Ground-state bootstrap of a circuit of five Josephson junctions on three islands

Superconducting islands 1, 2 and 3 and the ground, 0, are joined by the junctions 1–0 (two pairs at a time), 1–2 (area 0.5), 1–3 (flux phase π/2), 2–3 (flux phase π/2) and 3–0. A junction of the default area, 1, has capacitance C and Josephson energy 0.5, in units of e²/2C. H = 4nᵀc⁻¹n + V, where c is the capacitance matrix in units of C, nⱼ = −i ∂/∂φⱼ counts Cooper pairs, with no cut-off, and
  V = −0.5 cos φ₃ − 0.5 cos 2φ₁ + 0.5 sin(φ₁ − φ₃) − 0.25 cos(φ₁ − φ₂) + 0.5 sin(φ₂ − φ₃).
Bound the ground energy E₀ on both sides.

Bounds, including derived ones, are rounded outwards (lower ones down, upper ones up). Gaps and growth factors come from the printed numbers.

Here c = [2.5, −0.5, −1; −0.5, 1.5, −1; −1, −1, 3], so the charging energy is (28n₁² + 40n₁n₂ + 32n₁n₃ + 52n₂² + 48n₂n₃ + 28n₃²)/11. The ground state is invariant under (φ₁, φ₂, φ₃) → (−φ₁ + π, −φ₂ + π, −φ₃). For an angle θ, write i[H, θ] = 2κm with [θ, m] = i, and V′ = i[m, V]. The stationarity of m sin tθ is the recursion 2κt⟨m cos tθ m⟩ = ⟨V′ sin tθ⟩ − ½κt³⟨cos tθ⟩. For instance, at t = 1:
  θ = 2φ₁: κ = 112/11, m = (7n₁ + 5n₂ + 4n₃)/14, V′ = (4 sin φ₃ + 14 sin 2φ₁ + 3 cos(φ₁ − φ₃) + sin(φ₁ − φ₂) + cos(φ₂ − φ₃))/28
    ⟨m cos θ m⟩ = (154 − 3136⟨cos 2φ₁⟩ + 11⟨cos(φ₁ + φ₂)⟩ + 33⟨sin(φ₁ + φ₃)⟩ − 44⟨cos(2φ₁ + φ₃)⟩ + 44⟨cos(2φ₁ − φ₃)⟩ − 154⟨cos 4φ₁⟩ + 33⟨sin(3φ₁ − φ₃)⟩ − 11⟨cos(3φ₁ − φ₂)⟩ + 11⟨sin(2φ₁ + φ₂ − φ₃)⟩ + 11⟨sin(2φ₁ − φ₂ + φ₃)⟩)/12544
  θ = φ₁ − φ₃: κ = 24/11, m = (3n₁ − n₂ − 3n₃)/6, V′ = (−3 sin φ₃ + 6 sin 2φ₁ + 6 cos(φ₁ − φ₃) + 2 sin(φ₁ − φ₂) + 2 cos(φ₂ − φ₃))/12
    ⟨m cos θ m⟩ = (33⟨cos φ₁⟩ + 66⟨cos(φ₁ + φ₃)⟩ − 288⟨cos(φ₁ − φ₃)⟩ + 22⟨sin(φ₁ − φ₂)⟩ + 22⟨cos(φ₂ − φ₃)⟩ − 33⟨cos(φ₁ − 2φ₃)⟩ − 66⟨cos(3φ₁ − φ₃)⟩ + 66⟨sin(2φ₁ − 2φ₃)⟩ − 22⟨cos(2φ₁ − φ₂ − φ₃)⟩ + 22⟨sin(φ₁ + φ₂ − 2φ₃)⟩)/1152

For a real periodic F, H is the local energy ε = (H exp F)/exp F plus a positive form in the operators ∂ⱼ − ∂ⱼF. Take
  F = 0.17 cos φ₃ + 0.04 cos 2φ₁ − 0.2 sin(φ₁ − φ₃) + 0.07 cos(φ₁ − φ₂) − 0.16 sin(φ₂ − φ₃)
  ∂₁F = −0.08 sin 2φ₁ − 0.2 cos(φ₁ − φ₃) − 0.07 sin(φ₁ − φ₂)
  ∂₂F = 0.07 sin(φ₁ − φ₂) − 0.16 cos(φ₂ − φ₃)
  ∂₃F = −0.17 sin φ₃ + 0.2 cos(φ₁ − φ₃) + 0.16 cos(φ₂ − φ₃)
  ε = (−7409 + 2040 sin φ₁ + 544 sin φ₂ − 3700 cos φ₃ − 5100 cos 2φ₁ − 224 cos(φ₁ + φ₂) − 960 sin(φ₁ + φ₃) + 4844 sin(φ₁ − φ₃) − 1030 cos(φ₁ − φ₂) + 3020 sin(φ₂ − φ₃) + 2023 cos 2φ₃ + 1088 cos(2φ₁ + φ₃) − 1088 cos(2φ₁ − φ₃) − 2040 sin(φ₁ − 2φ₃) − 476 cos(φ₁ − φ₂ + φ₃) + 476 cos(φ₁ − φ₂ − φ₃) − 544 sin(φ₂ − 2φ₃) + 448 cos 4φ₁ − 960 sin(3φ₁ − φ₃) + 224 cos(3φ₁ − φ₂) − 256 sin(2φ₁ + φ₂ − φ₃) − 2400 cos(2φ₁ − 2φ₃) − 256 sin(2φ₁ − φ₂ + φ₃) − 1120 sin(2φ₁ − φ₂ − φ₃) + 490 cos(2φ₁ − 2φ₂) − 1280 cos(φ₁ + φ₂ − 2φ₃) + 1344 sin(φ₁ − 2φ₂ + φ₃) − 2048 cos(2φ₂ − 2φ₃))/55000
A sum of squares proves ε ≥ −0.39, so E₀ ≥ −0.39.

At level L, an operator O combines products of up to L of V's exponentials, and of up to L − 1 with one nⱼ. Every state has ⟨O†O⟩ ≥ 0, and the ground state is stationary and has ⟨O†[H, O]⟩ ≥ 0 too. The least and greatest ⟨H⟩ that they allow bound E₀, by exactly checked semidefinite duals. The gap is from the lower bound to the best trial energy, relative to the energy gained from V, −E₀ ≈ 0.179.

L | operators | lower, from ⟨O†O⟩ alone | lower | upper | gap | seconds
1 | 14 | −0.409 | −0.224 | none | 0.25 | 0.1
2 | 88 | −0.1819 | −0.179432 | 1.964 | 4.7×10⁻⁴ | 38

Trial states give E₀ ≤ −0.063 (a product state) and E₀ ≤ −0.179348 (all |nⱼ| ≤ 9). The bootstrap's upper bound can't pass about 0.71, the ground energy with n shifted by (0.5, 0.5, 0.5), whose commutators are the same. With constraints left out at level 2:

restriction | lower | distance from the best trial energy grows by
no exponential multiplies an nⱼ | −0.1823 | ×35
⟨O†[H, O]⟩ ≥ 0 only at level 1, stationarity kept | −0.1811 | ×21
no product of two exponentials | −0.1855 | ×73

The constraints bound other means too. The last two columns are uncertified.

mean of | certified at level 2, with ⟨H⟩ ≤ the trial energy | an optimum of ⟨O†O⟩ ≥ 0 at level 1 | product state
cos 2φ₁ | [0.0483, 0.0495] | 0.20 | 0.048
cos(φ₁ − φ₂) | [0.1124, 0.1157] | 0.25 | 0.00083
sin(φ₁ − φ₃) | [−0.2450, −0.2395] | −0.43 | −0.0072
sin(φ₂ − φ₃) | [−0.1914, −0.1879] | −0.33 | −0.0046

O = 0.2 sin φ₃ + cos(φ₁ − φ₃) + 0.1 sin(φ₁ − φ₂) + 0.1 cos(φ₂ − φ₃) has zero mean, ⟨O[H, O]⟩ ≤ 1.215 and ⟨O²⟩ ≥ 0.536, so E₁ − E₀ ≤ 2.267 (diagonalization gives 2.001). Second-order perturbation theory gives −0.17024, which is provably too high.